# A lower bound from local energies: 6 electrons in 5 orbitals of glyoxylic acid

Glyoxylic acid (C₂H₂O₃, SMILES O=CC(=O)O, with its heavy atoms numbered from the left). Bond lengths in Å: C3–O4 1.20; O5–H7 0.97. We keep 6 electrons in 5 atom-centred combinations of RHF/6-31G* orbitals, and freeze the other 32. They are 1 = p(O5), 2 = p(C3), 3 = p(O4), 4 = sp(O5→H7), 5 = s(H7). Only the Coulomb integrals (pp|qq) and the larger exchange integrals (pq|pq) are kept, and the mean field of the others is included in h.

H = Σ h_pq E_pq + ½ Σ (pq|rs) (E_pq E_rs − δ_qr E_ps), where E_pq = a†_p↑ a_q↑ + a†_p↓ a_q↓. It is defined by these rounded integrals, in units of 10 millihartree, with h_pq = h_qp and (pq|rs) = (qp|rs) = (rs|pq). Any others are zero.
h11 = −314, h22 = −213, h33 = −206, h44 = −358, h55 = −225, h12 = −14, h13 = 3, h23 = −18, h45 = −45
(11|11) = 79, (11|22) = 35, (11|33) = 23, (11|44) = 79, (11|55) = 43, (22|22) = 66, (22|33) = 38, (22|44) = 34, (22|55) = 25, (33|33) = 80, (33|44) = 23, (33|55) = 22, (44|44) = 106, (44|55) = 55, (55|55) = 79
(14|14) = 8

Proved bounds are rounded outwards, and the gaps between them come from the printed numbers. Means, estimates and other approximate numbers below are rounded one at a time, so a list of them can miss its exact total in the last digit, and one that shows as zero may just be small. The bounds and gains that are used to compare choices come from unrounded coefficients, so a proof with rounded ones can differ from them. Choices that are combined are tuned again together, so their gains do not simply add.

The aim is to bound the lowest energy E with three up and three down electrons from below, using only a guess at the sizes of the ground state's amplitudes.

## A trial state

For an upper bound use a Gutzwiller state ψ. Start from the determinant with these molecular orbitals, given as unnormalized combinations of orbitals 1 to 5:
two electrons in each of (25, 5, −2, 0, 0), (0, 11, 25, 0, 0) and (0, 0, 0, 50, 31)
Expand it in occupations of the original orbitals, and multiply each term by g_p for every doubly occupied p, with g = (0.65, 0.9, 0.5, 0.8, 0.85).
Let z1 be the number of electrons in orbital 1 minus one, m1 its up electrons minus its down electrons, and so on. Summing exactly over the determinants of ψ gives, after rounding,
⟨z⟩ ≈ (0.86, −0.23, 0.37, 0.35, −0.35)
⟨z²⟩ ≈ (0.86, 0.42, 0.45, 0.49, 0.49)
The off-diagonal elements of h contribute −126.204 to its energy and the rest of H −989.968, both rounded up, so E ≤ −1116.17.

## One square for each pair of determinants

Choose any positive number u_I for each determinant I. If H connects I and J by the element t, take the vector v = u_J |I⟩ ± u_I |J⟩, with the sign of t. The nonnegative operator |t| v v†/(u_I u_J) has that same element, and has |t| u_J/u_I and |t| u_I/u_J on its diagonal. Subtracting one of these for every such pair leaves a diagonal operator, with the values
e_I = H_II − Σ_J |H_IJ| u_J/u_I, summed over J ≠ I.
So E is at least the lowest of these local energies, which is Barta's inequality. The off-diagonal elements of H are the h_pq, for an electron that moves between p and q, and the exchange integrals (pq|pq), for two opposite spins that change places or a pair that moves. Measure the local energies from −1010, the lowest H_II, and write a determinant by what each orbital holds.

Taking every u = 1 gives Gershgorin's bound.

The lowest local energies are those of these determinants, and of any with the same sum:
|2↑↓20⟩: 0 − 2·45 − 2·18 − 14 − 3 = −143
|20220⟩: 3 − 2·45 − 2·18 − 2·14 = −151
|202↑↓⟩: 19 − 2·45 − 2·18 − 2·14 = −135
So E ≥ −1010 − 151 = −1161. The mean local energy, weighted by u², is about −27.64.
That mean is the energy of u itself when the signs are ignored, so no choice of u can give a bound above it.

## Improving the guess

Raising u for a determinant raises its own local energy and lowers its neighbours'. So u should grow where the local energy is lowest. Take u to be a product of factors g^f, like a Jastrow factor, where each f is a simple function of the occupations. These are the families to try:
- each orbital's charge: z1, z2, z3, z4, z5
- Gutzwiller factors: z1², z2², z3², z4², z5²
- spins across the strong hops: m1 m2, m2 m3, m4 m5
- charges across the strong hops: z1 z2, z2 z3, z4 z5
- both ends of a strong hop charged: z1² z2², z2² z3², z4² z5²
- other pairs of charges: z1 z3, z1 z4, z1 z5, z2 z4, z2 z5
- other coupled spins: m1 m3, m1 m4
A family is promising if it accounts for much of the variation in the local energy. So each round shows the share of its variance, weighted by u², that a least-squares fit gains from the family. But the bound depends only on the lowest local energies, so a family helps only if it tells those determinants from their neighbours. The last column is the lowest local energy with that family added, when all the g are tuned to make it highest (computed, not proved). We take the best by that column, for up to four rounds. After each choice we tune the g with a preference for values near 1, round them, and then adjust them in steps of 0.01 to raise the bound. That preference, as well as the rounding, can leave the bound below the value in the table.

## Round 1

| family | share of the variance | lowest local energy |
| --- | --- | --- |
| each orbital's charge | 36% | −127.3 |
| Gutzwiller factors | 21% | −134.0 |
| spins across the strong hops | 22% | −139.2 |
| charges across the strong hops | 27% | −136.7 |
| both ends of a strong hop charged | 7% | −142.1 |
| other pairs of charges | 23% | −135.2 |
| other coupled spins | 1% | −151.0 |

Take each orbital's charge. Tuning, rounding and adjusting the g gives
u = 1.68^(z1) · 0.72^(z2) · 0.81^(z3) · 1.1^(z4) · 0.91^(z5)

The lowest local energies are those of these determinants, and of any with the same sum, where the ratios are shown rounded:
|2↑↓20⟩: 0 − 90·0.8273 − 18·1.1250 − 18·0.8889 − 14·0.4286 − 3·0.4821 ≈ −118.15
|↑↓220⟩: 8 − 90·0.82727 − 14·2.33333 − 18·0.88889 − 3·2.07407 − 14·0.42857 ≈ −127.34
|2↑↓↑↓⟩: 8 − 45·1.209 − 45·0.827 − 18·1.125 − 18·0.889 − 14·0.429 − 3·0.482 ≈ −127.32
So E ≥ −1010 − 127.35 = −1137.35. The mean local energy, weighted by u², is about −35.31.

## Round 2

| family | share of the variance | lowest local energy |
| --- | --- | --- |
| Gutzwiller factors | 15% | −111.4 |
| spins across the strong hops | 23% | −112.1 |
| charges across the strong hops | 26% | −112.2 |
| both ends of a strong hop charged | 4% | −112.8 |
| other pairs of charges | 29% | −123.5 |
| other coupled spins | 0% | −125.8 |

Take Gutzwiller factors. Tuning, rounding and adjusting the g gives
u = 1.79^(z1) · 0.7^(z2) · 1.1^(z3) · 1.07^(z4) · 0.69^(z5) · 0.88^(z1²) · 0.9^(z2²) · 0.78^(z3²) · 1.14^(z4²) · 0.75^(z5²)

The lowest local energies are those of these determinants, and of any with the same sum, where the ratios are shown rounded:
|202↑↓⟩: 19 − 45·1.32587 − 36·0.90650 − 45·0.55136 − 28·0.49376 ≈ −111.93
|02↑2↓⟩: 49 − 28·3.229 − 18·1.362 − 8·2.799 − 45·0.424 − 3·1.442 ≈ −111.73
|↑20↓2⟩: 120 − 45·2.3571 − 36·2.2385 − 14·2.5003 − 8·1.0000 − 3·0.6933 ≈ −111.74
So E ≥ −1010 − 111.94 = −1121.94. The mean local energy, weighted by u², is about −54.07.

## Round 3

| family | share of the variance | lowest local energy |
| --- | --- | --- |
| spins across the strong hops | 30% | −111.3 |
| charges across the strong hops | 56% | −111.1 |
| both ends of a strong hop charged | 15% | −111.3 |
| other pairs of charges | 57% | −106.9 |
| other coupled spins | 2% | −111.3 |

Take other pairs of charges. Tuning, rounding and adjusting the g gives
u = 1.78^(z1) · 0.74^(z2) · 0.86^(z3) · 1.27^(z4) · 0.7^(z5) · 0.97^(z1²) · 0.79^(z2²) · 0.86^(z3²) · 0.92^(z4²) · 0.91^(z5²) · 1.43^(z1 z3) · 1.11^(z1 z4) · 1.33^(z1 z5) · 1.17^(z2 z4) · 1.24^(z2 z5)

The lowest local energies are those of these determinants, and of any with the same sum, where the ratios are shown rounded:
|2↑↓↑↓⟩: 8 − 45·1.2677 − 45·0.5529 − 18·1.1291 − 18·0.4088 − 14·0.3386 − 3·0.4284 ≈ −107.63
|202↑↓⟩: 19 − 45·1.3435 − 36·0.8857 − 45·0.5217 − 28·0.3794 ≈ −107.44
|22020⟩: 67 − 36·2.59247 − 90·0.83604 − 6·0.99237 ≈ −107.53
So E ≥ −1010 − 107.64 = −1117.64. The mean local energy, weighted by u², is about −59.83.

## Round 4

| family | share of the variance | lowest local energy |
| --- | --- | --- |
| spins across the strong hops | 25% | −106.9 |
| charges across the strong hops | 0% | −106.9 |
| both ends of a strong hop charged | 1% | −106.9 |
| other coupled spins | 1% | −106.9 |

None of these beats the previous table's best by more than 2 millihartree, so stop.

## Where the slack is

The bound is about 1.47 below the upper bound. In ψ the squares account for 0.68 of that, and local energies above the lowest for 0.79. A perfect u would give about −1116.48 (computed, not proved), which is the lowest energy if every off-diagonal element of H is made negative. That is E itself, to these digits, so the fermions' signs cost nothing here.

## Result

So −1117.64 ≤ E ≤ −1116.17 is proved for this Hamiltonian. The window is 1.47 wide (about 15 millihartree). Diagonalizing in floating point gives E ≈ −1116.48, which isn't part of the proof.

# The same method for 6 electrons in 5 orbitals of glyoxylic acid with its O5–H7 bond stretched to 1.10 Å

Glyoxylic acid (C₂H₂O₃, SMILES O=CC(=O)O, with its heavy atoms numbered from the left), with its O5–H7 bond stretched from 0.97 to 1.10 Å. Bond lengths in Å: C3–O4 1.20. We keep 6 electrons in 5 atom-centred combinations of RHF/6-31G* orbitals, and freeze the other 32. They are 1 = p(O5), 2 = p(C3), 3 = p(O4), 4 = sp(O5→H7), 5 = s(H7). Only the Coulomb integrals (pp|qq) and the larger exchange integrals (pq|pq) are kept, and the mean field of the others is included in h.

H = Σ h_pq E_pq + ½ Σ (pq|rs) (E_pq E_rs − δ_qr E_ps), where E_pq = a†_p↑ a_q↑ + a†_p↓ a_q↓. It is defined by these rounded integrals, in units of 10 millihartree, with h_pq = h_qp and (pq|rs) = (qp|rs) = (rs|pq). Any others are zero.
h11 = −309, h22 = −212, h33 = −206, h44 = −345, h55 = −219, h12 = −14, h13 = 3, h23 = −18, h45 = −36
(11|11) = 79, (11|22) = 35, (11|33) = 23, (11|44) = 77, (11|55) = 40, (22|22) = 66, (22|33) = 38, (22|44) = 34, (22|55) = 24, (33|33) = 80, (33|44) = 23, (33|55) = 21, (44|44) = 100, (44|55) = 51, (55|55) = 77
(14|14) = 7

The aim is to bound the lowest energy E with three up and three down electrons from below, using only a guess at the sizes of the ground state's amplitudes.

## A trial state

For an upper bound use a Gutzwiller state ψ. Start from the determinant with these molecular orbitals, given as unnormalized combinations of orbitals 1 to 5:
two electrons in each of (10, 2, −1, 0, 0), (0, 9, 20, 0, 0) and (0, 0, 0, 20, 13)
Expand it in occupations of the original orbitals, and multiply each term by g_p for every doubly occupied p, with g = (0.65, 0.9, 0.5, 0.8, 0.8).
Summing exactly over the determinants of ψ gives, after rounding,
⟨z⟩ ≈ (0.85, −0.21, 0.36, 0.33, −0.33)
⟨z²⟩ ≈ (0.85, 0.41, 0.44, 0.47, 0.47)
The off-diagonal elements of h contribute −110.149 to its energy and the rest of H −971.414, both rounded up, so E ≤ −1081.56.

## One square for each pair of determinants

The off-diagonal elements of H are the h_pq, for an electron that moves between p and q, and the exchange integrals (pq|pq), for two opposite spins that change places or a pair that moves. Measure the local energies from −992, the lowest H_II, and write a determinant by what each orbital holds.

Taking every u = 1 gives Gershgorin's bound.

The lowest local energies are those of these determinants, and of any with the same sum:
|2↑↓↑↓⟩: 5 − 2·36 − 2·18 − 14 − 3 = −120
|20220⟩: 9 − 2·36 − 2·18 − 2·14 = −127
|202↑↓⟩: 15 − 2·36 − 2·18 − 2·14 = −121
So E ≥ −992 − 127 = −1119. The mean local energy, weighted by u², is about −21.28.

## Improving the guess

Take u to be a product of factors g^f, like a Jastrow factor, where each f is a simple function of the occupations. These are the families to try:
- each orbital's charge: z1, z2, z3, z4, z5
- Gutzwiller factors: z1², z2², z3², z4², z5²
- spins across the strong hops: m1 m2, m2 m3, m4 m5
- charges across the strong hops: z1 z2, z2 z3, z4 z5
- both ends of a strong hop charged: z1² z2², z2² z3², z4² z5²
- other pairs of charges: z1 z3, z1 z4, z1 z5, z2 z4, z2 z5
- other coupled spins: m1 m3, m1 m4
The last column is the lowest local energy with that family added, when all the g are tuned to make it highest (computed, not proved).

## Round 1

| family | share of the variance | lowest local energy |
| --- | --- | --- |
| each orbital's charge | 35% | −111.2 |
| Gutzwiller factors | 24% | −114.5 |
| spins across the strong hops | 21% | −119.7 |
| charges across the strong hops | 26% | −117.3 |
| both ends of a strong hop charged | 9% | −122.4 |
| other pairs of charges | 23% | −120.0 |
| other coupled spins | 1% | −127.0 |

Take each orbital's charge. Tuning, rounding and adjusting the g gives
u = 1.76^(z1) · 0.72^(z2) · 0.78^(z3) · 1.09^(z4) · 0.92^(z5)

The lowest local energies are those of these determinants, and of any with the same sum, where the ratios are shown rounded:
|↑↓↑2↓⟩: 0 − 14·2.4444 − 36·0.8440 − 18·1.0833 − 18·0.9231 − 14·0.4091 ≈ −106.45
|2↑↓↑↓⟩: 5 − 36·1.185 − 36·0.844 − 18·1.083 − 18·0.923 − 14·0.409 − 3·0.443 ≈ −111.21
|↑↓220⟩: 13 − 72·0.8440 − 14·2.4444 − 18·0.9231 − 3·2.2564 − 14·0.4091 ≈ −111.10
So E ≥ −992 − 111.21 = −1103.21. The mean local energy, weighted by u², is about −26.37.

## Round 2

| family | share of the variance | lowest local energy |
| --- | --- | --- |
| Gutzwiller factors | 18% | −95.0 |
| spins across the strong hops | 22% | −95.7 |
| charges across the strong hops | 24% | −95.8 |
| both ends of a strong hop charged | 6% | −96.2 |
| other pairs of charges | 29% | −108.0 |
| other coupled spins | 0% | −109.7 |

Take Gutzwiller factors. Tuning, rounding and adjusting the g gives
u = 1.66^(z1) · 0.7^(z2) · 1.12^(z3) · 1.06^(z4) · 0.7^(z5) · 0.92^(z1²) · 0.9^(z2²) · 0.79^(z3²) · 1.11^(z4²) · 0.74^(z5²)

The lowest local energies are those of these determinants, and of any with the same sum, where the ratios are shown rounded:
|2↑↓↑↓⟩: 5 − 36·1.244 − 18·1.138 − 36·0.542 − 18·0.444 − 14·0.413 − 3·0.579 ≈ −95.29
|↑↓220⟩: 13 − 72·0.804 − 14·1.964 − 18·0.712 − 3·1.726 − 14·0.349 ≈ −95.26
|202↑↓⟩: 15 − 36·1.2438 − 36·0.8790 − 36·0.5424 − 28·0.5093 ≈ −95.21
So E ≥ −992 − 95.3 = −1087.3. The mean local energy, weighted by u², is about −45.80.

## Round 3

| family | share of the variance | lowest local energy |
| --- | --- | --- |
| spins across the strong hops | 29% | −94.9 |
| charges across the strong hops | 58% | −94.5 |
| both ends of a strong hop charged | 15% | −94.8 |
| other pairs of charges | 59% | −90.4 |
| other coupled spins | 2% | −94.9 |

Take other pairs of charges. Tuning, rounding and adjusting the g gives
u = 1.79^(z1) · 0.79^(z2) · 0.89^(z3) · 1.2^(z4) · 0.65^(z5) · 1.01^(z1²) · 0.77^(z2²) · 0.89^(z3²) · 0.89^(z4²) · 0.89^(z5²) · 1.48^(z1 z3) · 1.01^(z1 z4) · 1.26^(z1 z5) · 1.09^(z2 z4) · 1.16^(z2 z5)

The lowest local energies are those of these determinants, and of any with the same sum, where the ratios are shown rounded:
|20220⟩: 9 − 72·0.802 − 36·0.822 − 28·0.449 ≈ −90.91
|2↑↓02⟩: 78 − 72·1.8683 − 18·1.0737 − 18·0.4374 − 14·0.2870 − 7·0.2831 − 3·0.3512 ≈ −90.77
|20202⟩: 96 − 72·1.9882 − 36·0.9314 − 28·0.3271 − 7·0.1088 ≈ −90.60
So E ≥ −992 − 90.91 = −1082.91. The mean local energy, weighted by u², is about −49.57.

## Round 4

| family | share of the variance | lowest local energy |
| --- | --- | --- |
| spins across the strong hops | 23% | −90.4 |
| charges across the strong hops | 0% | −90.4 |
| both ends of a strong hop charged | 1% | −90.4 |
| other coupled spins | 1% | −90.4 |

None of these beats the previous table's best by more than 2 millihartree, so stop.

## Where the slack is

The bound is about 1.35 below the upper bound. In ψ the squares account for 0.72 of that, and local energies above the lowest for 0.62. Rounding accounts for the remaining 0.01. A perfect u would give about −1081.93 (computed, not proved), which is the lowest energy if every off-diagonal element of H is made negative. That is E itself, to these digits, so the fermions' signs cost nothing here.

## Result

So −1082.91 ≤ E ≤ −1081.56 is proved for this Hamiltonian. The window is 1.35 wide (about 14 millihartree). Diagonalizing in floating point gives E ≈ −1081.93, which isn't part of the proof.

# The same method for 6 electrons in 5 orbitals of glyoxylic acid with its O5–H7 bond stretched to 1.70 Å

Glyoxylic acid (C₂H₂O₃, SMILES O=CC(=O)O, with its heavy atoms numbered from the left), with its O5–H7 bond stretched from 0.97 to 1.70 Å. Bond lengths in Å: C3–O4 1.20. We keep 6 electrons in 5 atom-centred combinations of RHF/6-31G* orbitals, and freeze the other 32. They are 1 = p(O5), 2 = p(C3), 3 = p(O4), 4 = sp(O5→H7), 5 = s(H7). Only the Coulomb integrals (pp|qq) and the larger exchange integrals (pq|pq) are kept, and the mean field of the others is included in h.

H = Σ h_pq E_pq + ½ Σ (pq|rs) (E_pq E_rs − δ_qr E_ps), where E_pq = a†_p↑ a_q↑ + a†_p↓ a_q↓. It is defined by these rounded integrals, in units of 10 millihartree, with h_pq = h_qp and (pq|rs) = (qp|rs) = (rs|pq). Any others are zero.
h11 = −296, h22 = −210, h33 = −205, h44 = −307, h55 = −184, h12 = −14, h13 = 3, h23 = −18, h45 = −13
(11|11) = 80, (11|22) = 35, (11|33) = 23, (11|44) = 72, (11|55) = 30, (22|22) = 66, (22|33) = 38, (22|44) = 34, (22|55) = 21, (33|33) = 80, (33|44) = 24, (33|55) = 20, (44|44) = 83, (44|55) = 35, (55|55) = 68
(14|14) = 5

The aim is to bound the lowest energy E with three up and three down electrons from below, using only a guess at the sizes of the ground state's amplitudes.

## A trial state

For an upper bound use a Gutzwiller state ψ. Start from the determinant with these molecular orbitals, given as unnormalized combinations of orbitals 1 to 5:
two electrons in each of (10, 2, −1, 0, 0), (0, 9, 20, 0, 0) and (0, 0, 0, 5, 3)
Expand it in occupations of the original orbitals, and multiply each term by g_p for every doubly occupied p, with g = (0.65, 0.9, 0.5, 0.55, 0.5).
Summing exactly over the determinants of ψ gives, after rounding,
⟨z⟩ ≈ (0.85, −0.21, 0.36, 0.26, −0.26)
⟨z²⟩ ≈ (0.85, 0.41, 0.44, 0.32, 0.32)
The off-diagonal elements of h contribute −65.135 to its energy and the rest of H −912.737, both rounded up, so E ≤ −977.87.

## One square for each pair of determinants

The off-diagonal elements of H are the h_pq, for an electron that moves between p and q, and the exchange integrals (pq|pq), for two opposite spins that change places or a pair that moves. Measure the local energies from −934, the lowest H_II, and write a determinant by what each orbital holds.

Taking every u = 1 gives Gershgorin's bound.

The lowest local energies are those of these determinants, and of any with the same sum:
|↑↓↑2↓⟩: 0 − 2·18 − 2·14 − 13 = −77
|2↑↓↑↓⟩: 3 − 2·18 − 2·13 − 14 − 3 = −76
|202↑↓⟩: 15 − 2·18 − 2·14 − 2·13 = −75
So E ≥ −934 − 77 = −1011. The mean local energy, weighted by u², is about 3.16.

## Improving the guess

Take u to be a product of factors g^f, like a Jastrow factor, where each f is a simple function of the occupations. These are the families to try:
- each orbital's charge: z1, z2, z3, z4, z5
- Gutzwiller factors: z1², z2², z3², z4², z5²
- spins across the strong hops: m1 m2, m2 m3, m4 m5
- charges across the strong hops: z1 z2, z2 z3, z4 z5
- both ends of a strong hop charged: z1² z2², z2² z3², z4² z5²
- other pairs of charges: z1 z3, z1 z4, z1 z5, z2 z4, z3 z4
- other coupled spins: m1 m3, m1 m4
The last column is the lowest local energy with that family added, when all the g are tuned to make it highest (computed, not proved).

## Round 1

| family | share of the variance | lowest local energy |
| --- | --- | --- |
| each orbital's charge | 43% | −73.8 |
| Gutzwiller factors | 33% | −68.5 |
| spins across the strong hops | 14% | −72.0 |
| charges across the strong hops | 20% | −74.3 |
| both ends of a strong hop charged | 15% | −74.3 |
| other pairs of charges | 55% | −77.0 |
| other coupled spins | 0% | −75.0 |

Take Gutzwiller factors. Tuning, rounding and adjusting the g gives
u = 1.13^(z1²) · 0.91^(z2²) · 1.11^(z3²) · 1.77^(z4²) · 0.45^(z5²)

The lowest local energies are those of these determinants, and of any with the same sum, where the ratios are shown rounded:
|↑↓↑2↓⟩: 0 − 36·1.0101 − 28·1.0283 − 13·0.2542 ≈ −68.46
|202↑↓⟩: 15 − 36·0.990 − 28·0.972 − 26·0.797 ≈ −68.58
|20220⟩: 27 − 36·0.9900 − 26·1.2555 − 28·0.9725 ≈ −68.51
So E ≥ −934 − 68.58 = −1002.58. The mean local energy, weighted by u², is about −0.81.

## Round 2

| family | share of the variance | lowest local energy |
| --- | --- | --- |
| each orbital's charge | 35% | −55.1 |
| spins across the strong hops | 5% | −62.3 |
| charges across the strong hops | 47% | −53.9 |
| both ends of a strong hop charged | 2% | −61.9 |
| other pairs of charges | 50% | −51.3 |
| other coupled spins | 1% | −62.6 |

Take other pairs of charges. Tuning, rounding and adjusting the g gives
u = 1.16^(z1²) · 0.69^(z2²) · 1.01^(z3²) · 1.43^(z4²) · 0.37^(z5²) · 1.7^(z1 z3) · 1.75^(z1 z4) · 1.19^(z1 z5) · 1.44^(z2 z4) · 1.58^(z3 z4)

The lowest local energies are those of these determinants, and of any with the same sum, where the ratios are shown rounded:
|↑↓↑2↓⟩: 0 − 18·0.76 − 14·0.97 − 18·0.64 − 14·0.66 − 13·0.26 ≈ −51.40
|2↑↓↑↓⟩: 3 − 18·1.18473 − 13·0.77809 − 14·0.59483 − 18·0.40994 − 13·0.35979 − 3·0.87069 ≈ −51.44
|22020⟩: 91 − 36·2.6765 − 26·1.4102 − 6·1.5590 ≈ −51.37
So E ≥ −934 − 51.44 = −985.44. The mean local energy, weighted by u², is about −24.43.

## Round 3

| family | share of the variance | lowest local energy |
| --- | --- | --- |
| each orbital's charge | 23% | −46.6 |
| spins across the strong hops | 16% | −49.1 |
| charges across the strong hops | 22% | −47.0 |
| both ends of a strong hop charged | 7% | −46.8 |
| other coupled spins | 3% | −49.4 |

Take each orbital's charge. Tuning, rounding and adjusting the g gives
u = 0.92^(z1²) · 0.73^(z2²) · 0.94^(z3²) · 1.35^(z4²) · 0.41^(z5²) · 1.52^(z1 z3) · 0.84^(z1 z4) · 0.67^(z1 z5) · 1.56^(z2 z4) · 1.71^(z3 z4) · 1.59^(z1) · 0.76^(z2) · 0.82^(z3) · 1.1^(z4) · 0.92^(z5)

The lowest local energies are those of these determinants, and of any with the same sum, where the ratios are shown rounded:
|↑↓↑2↓⟩: 0 − 18·0.8116 − 14·0.7566 − 18·0.5802 − 14·0.5962 − 13·0.2540 ≈ −47.29
|2↑↓↑↓⟩: 3 − 18·1.1254 − 13·0.8297 − 18·0.4184 − 14·0.3793 − 13·0.3692 − 3·0.5269 ≈ −47.27
|20220⟩: 27 − 36·0.81065 − 26·1.09952 − 28·0.58262 ≈ −47.08
So E ≥ −934 − 47.3 = −981.3. The mean local energy, weighted by u², is about −25.60.

## Round 4

| family | share of the variance | lowest local energy |
| --- | --- | --- |
| spins across the strong hops | 19% | −45.3 |
| charges across the strong hops | 0% | −46.6 |
| both ends of a strong hop charged | 1% | −45.3 |
| other coupled spins | 3% | −45.3 |

Take spins across the strong hops. Tuning, rounding and adjusting the g gives
u = 0.99^(z1²) · 0.91^(z3²) · 0.93^(z4²) · 0.72^(z5²) · 1.42^(z1 z3) · 0.84^(z1 z4) · 0.98^(z1 z5) · 1.12^(z2 z4) · 1.24^(z3 z4) · 1.66^(z1) · 0.73^(z2) · 0.82^(z3) · 1.33^(z4) · 0.75^(z5) · 0.82^(m1 m2) · 0.74^(m2 m3) · 0.82^(m4 m5)

The lowest local energies are those of these determinants, and of any with the same sum, where the ratios are shown rounded:
|202↑↓⟩: 15 − 36·0.9310 − 13·0.9240 − 28·0.3815 − 13·0.3263 ≈ −45.45
|20220⟩: 27 − 36·0.8409 − 26·1.0822 − 28·0.4985 ≈ −45.37
|↑↓220⟩: 27 − 14·2.0061 − 26·0.8282 − 18·0.7246 − 3·1.6869 − 14·0.3285 ≈ −45.32
So E ≥ −934 − 45.46 = −979.46. The mean local energy, weighted by u², is about −30.88.

## Where the slack is

The bound is about 1.59 below the upper bound. In ψ the squares account for 0.63 of that, and local energies above the lowest for 0.95. Rounding accounts for the remaining 0.01. A perfect u would give about −978.33 (computed, not proved), which is the lowest energy if every off-diagonal element of H is made negative. That is E itself, to these digits, so the fermions' signs cost nothing here.

## Result

So −979.46 ≤ E ≤ −977.87 is proved for this Hamiltonian. The window is 1.59 wide (about 16 millihartree). Diagonalizing in floating point gives E ≈ −978.33, which isn't part of the proof.